Nucleation of superconductivity at a surface in a reversing magnetic field

The linearized Ginzburg–Landau operator H = −∂²/∂x² + (−i∂/∂y − A(x))² acts in the continuum half-plane, with ∂ψ/∂x = 0 at x = 0. The field B = A′ is −0.5 for 0 < x < 1, 0 for 1 < x < 2 and 1 for x > 2, and A(0) = 0. Enclose E, the bottom of the spectrum.

Bounds are rounded outwards (lower ones down, upper ones up), and the least values of G and the parabolas' minima are rounded down. Gaps come from the printed numbers.

Here A = −½x, −0.5 and x − 2.5 in turn. For ψ = e^(iky)f(x), the potential for f is (A − k)², with lowest level E(k).

From above, take f = 16 − x² on 0 < x < 4, and 0 elsewhere.
x | ∫f² | ∫f′² | ∫Af² | ∫A²f²
0 to 1 | 3683/15 | 4/3 | −721/12 | 8303/420
1 to 2 | 2813/15 | 28/3 | −2813/30 | 2813/60
2 to 4 | 1696/15 | 224/3 | 16/3 | 1976/105
The best k is ⟨A⟩ ≈ −0.27194, with energy 0.1563 + 0.1565 − 0.0740, so E ≤ 0.239.

At k = −0.3, for any continuous F, expanding ∫(f′ + Ff)² ≥ 0 bounds E(k) by the least of G = F′ − F² + (A + 0.3)².
x | F | G | least
0 to 0.25 | 0.12x | 0.21 − 0.3x + 0.2356x² | 0.149
0.25 to 0.5 | −0.01 + 0.16x | 0.2499 − 0.2968x + 0.2244x² | 0.157
0.5 to 0.75 | −0.01 + 0.16x | 0.2499 − 0.2968x + 0.2244x² | 0.151
0.75 to 1 | −0.01 + 0.16x | 0.2499 − 0.2968x + 0.2244x² | 0.153
1 to 1.25 | −0.01 + 0.16x | 0.1999 + 0.0032x − 0.0256x² | 0.163
1.25 to 1.5 | −0.01 + 0.16x | 0.1999 + 0.0032x − 0.0256x² | 0.147
1.5 to 1.75 | −0.07 + 0.2x | 0.2351 + 0.028x − 0.04x² | 0.161
1.75 to 2 | −0.14 + 0.24x | 0.2604 + 0.0672x − 0.0576x² | 0.164
2 to 2.25 | −0.3 + 0.32x | 5.07 − 4.208x + 0.8976x² | 0.146
2.25 to 2.5 | −0.39 + 0.36x | 5.0479 − 4.1192x + 0.8704x² | 0.174
2.5 to 2.75 | −0.29 + 0.32x | 5.0759 − 4.2144x + 0.8976x² | 0.149
2.75 to 3 | 0.04 + 0.2x | 5.0384 − 4.416x + 0.96x² | 0.154
above 3 | −2.36 + x | 0.2704 + 0.32x | 1.230
The boundary term has the right sign, as F(0) = 0 ≥ 0, so E(−0.3) ≥ 0.146, against an uncertified estimate of 0.207.

Outside −3 ≤ k ≤ 2.5, |A − k| ≥ 2.5 for 0 ≤ x ≤ 2. Any zero of A − k then has 2.5 magnetic lengths of uniform field on each side. Cut out with Neumann ends, that oscillator starts above 0.98|B|, and the potential is higher everywhere else, so E(k) ≥ 0.98. In between, E(k) − k² is a minimum of functions linear in k, so it's concave and lies above its chords. Fine step potentials bound E(k) at each node:
k | E(k) ≥ | parabola below E back to the last node (rounded) | its minimum
−3 | 7.231 | – | –
−0.6 | 0.294 | k² + 0.7096k + 0.3598 | 0.294 at −0.6
−0.3 | 0.207 | k² + 0.6100k + 0.3000 | 0.206 at −0.31
0 | 0.284 | k² + 0.5567k + 0.2840 | 0.206 at −0.28
1.1 | 0.979 | k² − 0.4682k + 0.2840 | 0.229 at 0.23
2.5 | 0.999 | k² − 3.5857k + 3.7133 | 0.498 at 1.79
The weakest stretch, −0.3 to 0, gives E ≥ 0.206.

Finite elements at k = −0.294 give E ≤ 0.207108. Adding nodes where the bound is weakest, with each E(k) bounded to five places:
nodes | weakest k | lower | gap/max abs(B) | seconds
2 | 0.32 | −3.8 | 4.0 | 0.5
4 | −0.34 | 0.167 | 0.040 | 0.9
7 | −0.29 | 0.207061 | 4.7e-5 | 1
With 7 nodes, the parabolas stay above the unrounded upper bound outside [−0.3, −0.24], so any minimizing k lies there.

At k = −0.294, ⟨x⟩ ≈ 1.13, ⟨(A − k)²⟩ ≈ 0.0649 and E″ ≈ 1.8, and the regions hold 0.5033, 0.3431 and 0.1536 of the state (uncertified). The band dips at least 0.792 below the bulk Landau level 1.